Weighted clusters for the spin-1/2 Heisenberg model on a bond-depleted dice lattice, J = (1, 0.2, 1)

Spins 1/2 sit on an infinite dice lattice with 1/6 of its bonds removed. Its 2D cell has nine sites (A1, A2, B1 to B3, C, D1 to D3), and C(−1,1) is C shifted by (−1,1) cells. Each cell's 15 bonds form three symmetry classes:
class 1, J₁ = 1: B1–C(−1,1), B2–C, B3–C (making three-arm stars)
class 2, J₂ = 0.2: A1–B1, A1–B2, A1–B3(0,1), A2–B1, A2–B2(−1,0), A2–B3 (making a connected net)
class 3, J₃ = 1: A1–D1, A1–D2, A1–D3(0,1), A2–D1(−1,0), A2–D2, A2–D3 (making a connected net)
H = Σ J Sᵢ·Sⱼ counts each bond once, with ħ = 1. Bound the ground-state energy per site, e.

Bounds are rounded outwards (lower ones down, upper ones up). Unless stated otherwise, gaps and percentages come from the printed numbers.

Let c₁, c₂, c₃ be the means of ⟨S·S⟩ over each class. Then e = (1/3)c₁ + (2/15)c₂ + (2/3)c₃. Adding angular momenta shows 3c₃ ≥ −5/4 on a three-arm star (A1, D1, D2, D3(0,1)), 3c₁ ≥ −5/4 on a three-arm star (C, B2, B3, B1(1,−1)) and c₂ + 3c₃ ≥ −3/2 on a four-arm star (A1, B1, D1, D2, D3(0,1)). Multiplying by 4/45, 1/9 and 2/15 and summing gives e ≥ −0.4500.

Any state bounds e from above. These repeat a unit along the given cell vectors, perhaps with commuting or disjoint gates on top, so that interval arithmetic can evaluate them on the infinite lattice.
optimized unit | repeated by | e ≤
nine unentangled spins | (1,0) (0,1) | −0.2833
nine spins with 15 commuting gates exp(−iθSᶻSᶻ), one a bond, in local axes | (1,0) (0,1) | −0.4048
one 15-site and three 4-site clusters | (1,1) (1,−2) | −0.4018
one 14-site and one 4-site cluster joined by one 4-site and one 3-site gate | (1,0) (1,−2) | −0.4138

For Anderson's cluster bound, spread one cell's total couplings, 3 for c₁, 1.2 for c₂ and 6 for c₃, over the matching terms in a cluster, to make an operator W. Averaged over its symmetry copies, ⟨W⟩ = 9e in the ground state, so e ≥ λ/9 for its lowest eigenvalue λ. The weights can be tuned, and other terms added with weights that cancel over equivalent places, since neither changes that average. These are six of 47 clusters tried with tuned weights, each the best trade-off of bound and simplicity in its size range, except V, picked as a weaker contrast:
I, D1 with its two neighbours and three further sites: D1, A1, A2(1,0), B1(1,0), B3(0,1), C(0,1)
II, D1 with its two neighbours and five further sites: D1, A1, A2(1,0), B1(1,0), B3(0,1), C(0,1), D2(1,0), D3(0,1)
III, D1 with its two neighbours and eight further sites: D1, A1, A2(1,0), B2, B1(1,0), B3(0,1), C(0,1), D2(1,0), D3(0,1), D2, D3(1,0)
IV, a hexagon with seven of its ten neighbours: A1, B2, C, B3, A2, D2, B1(1,−1), D1, D3, A1(0,−1), A2(1,0), D1(−1,0), D3(0,1)
V, C with its three neighbours and nine further sites: C, B2, B3, B1(1,−1), A1, A2, A1(0,−1), A2(1,0), A1(1,−1), A2(1,−1), D2, D1(0,−1), D3(1,0)
VI, a hexagon with eight of its eleven neighbours: A1, B1, A2, B3, C, B2, D2, B1(1,−1), D1, D3, A1(0,−1), A2(1,0), D1(−1,0), D3(0,1)

The table has certified lower bounds on e, with the number of free weights in brackets. The gap is from a row's best bound to the best trial state's energy, relative to that energy's magnitude, 0.4138.
cluster | sites | bonds by class | equal weights | tuned weights | added pair terms | added four-site terms | gap | seconds
I | 6 | 2+2+2 | −0.5470 | none free | none free | none free | 32% | <0.1
II | 8 | 2+2+4 | −0.5023 | −0.4945 (1) | none free | none free | 20% | 0.1
III | 11 | 2+4+6 | −0.4586 | −0.4554 (3) | −0.4500 (8) | −0.4498 (22) | 8.7% | 0.5
IV | 13 | 3+4+8 | −0.4605 | −0.4316 (5) | −0.4257 (15) | not run | 2.9% | 2
V | 13 | 3+6+6 | −0.5070 | none free | −0.4835 (1) | none free | 17% | 1
VI | 14 | 3+6+8 | −0.4587 | −0.4289 (6) | −0.4227 (19) | not run | 2.2% | 4
On VI, tuned weights close 66% of the gap from −0.4587 and added pair terms 14%. The 11 sites of III beat the 13 of V by 0.0337.

Number the sites of VI from 1 to 14. Each row's terms share its weight evenly.
for | terms | equal weight | mean in a ground state of that W | tuned weight
c₁ | 4–5, 5–6 | 2 | −0.405 | 2
c₁ | 5–8 | 1 | −0.433 | 1
c₂ | 1–2, 2–3 | 0.4 | −0.200 | 0.4
c₂ | 1–6, 3–4 | 0.4 | −0.175 | 0.9
c₂ | 4–11, 6–12 | 0.4 | −0.173 | −0.1
c₃ | 1–7, 3–7 | 1.5 | −0.368 | 2.4
c₃ | 1–9, 3–10 | 1.5 | −0.248 | 1.8
c₃ | 1–14, 3–13 | 1.5 | −0.502 | 1.7
c₃ | 9–12, 10–11 | 1.5 | −0.659 | 0.1
Equal weights let c₃ be −0.659 on 9–12 but −0.248 on the equivalent 1–9. Tuning gives these two terms the weights 0.050 and 0.90, and both means become −0.395 in a mixture of the tuned W's lowest states. For total Sᶻ = 0, 1, 2, 3, 4, W's lowest levels are −3.8613, −3.8613, −3.8613, −3.8587, −3.8522, and no other sector goes below the least of them. With these rounded weights, interval Cholesky factorization proves W ≥ −3.8613, so e ≥ −0.4291. The table's −0.4289 comes from a separate certificate, with the weights tuned to seven decimals.

That optimum still tells apart operators that the lattice makes equivalent. Added terms equalize the sets (a), (b) and (c) in turn, each the best of up to four tried, using three of the 13 further free weights.
set | added terms | mean just before its turn | weight
(a) | S·S on 1–10, 3–9 | −0.172 | 0.14
(a) | S·S on 11–13, 12–14 | −0.325 | −0.14
(b) | S·S on 2–13, 2–14 | 0.229 | 0.3
(b) | S·S on 4–7, 6–7 | 0.180 | −0.3
(c) | S·S on 1–8, 3–8 | −0.146 | 0.15
(c) | S·S on 4–12, 6–11 | −0.220 | −0.15
The nine earlier weights are now 2.03, 0.97, 0.56, 0.64, 0, 2.32, 1.8, 1.64, 0.24. With this rounding, W ≥ −3.8277, so e ≥ −0.4253, a gain of 0.0038. With unrounded weights, the three steps bring 48.9%, 34.5% and 16.6% of the gain. The table's −0.4227 comes from a separate certificate, with all 19 free weights tuned to seven decimals.

The best lower bound is the table's entry for VI with added pair terms, whose certificate isn't printed. So −0.4227 ≤ e ≤ −0.4138, which is 0.1305 to 0.1394 below the unentangled state's −0.2833. Quantum Monte Carlo on 900 sites at temperature 1/40 gives an uncertified −0.4169 ± 0.0001, 65% of the way from the lower bound to the upper.
uncertified mean | optimum of cluster VI | best trial state | difference × coefficient in e
c₁ | −0.4144 | −0.4157 | −0.0004
c₂ | −0.1938 | −0.1598 | 0.0045
c₃ | −0.3879 | −0.3810 | 0.0046
The last column adds up to 0.0087, which differs from cluster VI's gap of 0.0089 owing to rounding.

Retuning cluster IV, without added terms, at other values of J₂ gives these bounds, beside its uncertified means:
J₂ | e ≥ | c₁ | c₂ | c₃
−0.4 | −0.4591 | −0.41 | 0.21 | −0.40
−0.2 | −0.4321 | −0.41 | 0.20 | −0.40
0 | −0.4087 | −0.42 | 0.003 | −0.40
0.4 | −0.4710 | −0.40 | −0.33 | −0.37
0.6 | −0.5180 | −0.39 | −0.37 | −0.36
1 | −0.6237 | −0.36 | −0.42 | −0.34
Used as a trial state at another J₂, the original ground state has energy e + ((2/3)c₂)(J₂ − 0.2), which can't be below that row's bound. Since e ≤ −0.4138, J₂ = 0.6 gives c₂ ≥ (−0.5180 + 0.4138)/(4/15) ≥ −0.391 and J₂ = 0 gives c₂ ≤ (−0.4087 + 0.4138)/(−2/15) ≤ −0.038.